Anisotropic two-mode Rabi model with a Stark term: lowest level of a sector

A doublet (σz = ±1, σ₊ = σ₋† = |↑⟩⟨↓|) couples to untruncated oscillators a and b. In units of a's quantum,
H = a†a + b†b + 2.5σz − 0.1σz a†a + 0.1(abσ₊ + a†b†σ₋) + 0.2(a†b†σ₊ + abσ₋).
Enclose the lowest energy E among the states that H connects to |0,0,↓⟩ (no quanta in a, none in b).

Bounds and percentage ranges are rounded outwards (lower ends down, upper ends up). Gaps, misses and percentage errors come from the printed numbers.

abσ₊ annihilates |0,0,↓⟩, and a†b†σ₊ and a†b†σ₋ alternately generate |0,0,↓⟩, |1,1,↑⟩, |2,2,↓⟩, |3,3,↑⟩, |4,4,↓⟩, …. In this chain d(n) = ⟨n|H|n⟩ and β(n) = ⟨n−1|H|n⟩², counting sites from 0.
|2j,2j,↓⟩: d(2j) = 2j + 2j − 2.5 + 0.1(2j) = 4.2j − 2.5, β(2j) = 0.01(2j)².
|2j+1,2j+1,↑⟩: d(2j+1) = (2j+1) + (2j+1) + 2.5 − 0.1(2j+1) = 3.8j + 4.4, β(2j+1) = 0.04(2j+1)².
Thus d = −2.5, 4.4, 1.7, 8.2, 5.9, 12, 10.1, 15.8, … and β = 0, 0.04, 0.04, 0.36, 0.16, 1, 0.36, 1.96, ….

For any weight q > 0, a link can lower the energy by at most qψ(n)² + (β/q)ψ(n−1)², by a completed square. So H ≥ diag R, with R(n) = d(n) − q(n) − β(n+1)/q(n+1) and q(0) = 0. The weights q(2j) = 1.6(2j) and q(2j+1) = 1.6(2j+1) give
R(2j) = 4.2j − 2.5 − 1.6(2j) − 0.025(2j+1) = 0.95j − 2.525,
R(2j+1) = 3.8j + 4.4 − 1.6(2j+1) − 0.00625(2j+2) = 0.5875j + 2.7875.
So R = −2.525, 2.7875, −1.575, 3.375, −0.625, … and E ≥ R(0) = −2.525.

Now keep sites 0 to 3 exact. Beyond site 3, R(n) ≥ R(4) = −0.625 ≥ x = −2.506, so there the pivots of H − x, eliminated inwards by p(n) = d(n) − x − β(n+1)/p(n+1), are at least q(n). From q(4) = 6.4, rounding down:
p(3): 10.706 − 0.16/6.4 → 10.681
p(2): 4.206 − 0.36/10.681 → 4.1722
p(1): 6.906 − 0.04/4.1722 → 6.8964
p(0): 0.006 − 0.04/6.8964 → 0.0001
All are positive, so E ≥ −2.506. The state ψ = (100, −3) has Σψ² = 10009 and Σdψ² = −25000 + 39.6 = −24960.4, and the links subtract 2(300√0.04) ≥ 120, so ⟨H⟩ ≤ (−24960.4 − 120)/10009 ≤ −2.5057.

The coupling lowers the level by S = d(0) − E ≈ 0.00580. Each row is a separate certificate, whose pivots keep more digits than the worked ones.
last site kept | lower (pivots) | upper (chain cut there) | gap/S | time
1 | −2.505803 | −2.505792 | 0.0019 | 3 ms
2 | −2.50580037 | −2.50580022 | 2.6e-5 | 3 ms
3 | −2.5058002851 | −2.5058002849 | 3.4e-8 | 3 ms

The bound −2.525 misses by 331% of S, of which 23% is ⟨R⟩ − R(0) and 77% the dropped squares. Uncertified, ⟨a†a⟩ ≈ 8.44e-4, ⟨b†b⟩ ≈ 8.44e-4 and ⟨σz⟩ ≈ −0.998.

Second-order perturbation theory about site 0 gives −2.5 − 0.04/6.9 ≈ −2.50579710145, which is too high by 0.055% of S. Fourth order adds (0.04/6.9²)(0.04/6.9 − 0.04/4.2) ≈ −0.00000313103, and the sum, −2.50580023248, is too high by 9.0e-4% to 9.1e-4% of S. Without the odd links (rotating-wave approximation) the lowest level is the unpaired |0,0,↓⟩, at −2.5, which is too high by 100% of S.

With the couplings scaled by λ, new round weights, and the miss and S taken from each row's upper bound:
λ | bound from the least R | E | its miss/S
0.25 | −2.502000 | [−2.500363, −2.500362] | 452%
0.5 | −2.50625 | [−2.50145, −2.50144] | 334%
1.5 | −2.5563 | [−2.5131, −2.5130] | 333%
2 | −2.6000 | [−2.5233, −2.5232] | 331%
3 | −2.7250 | [−2.5525, −2.5524] | 329%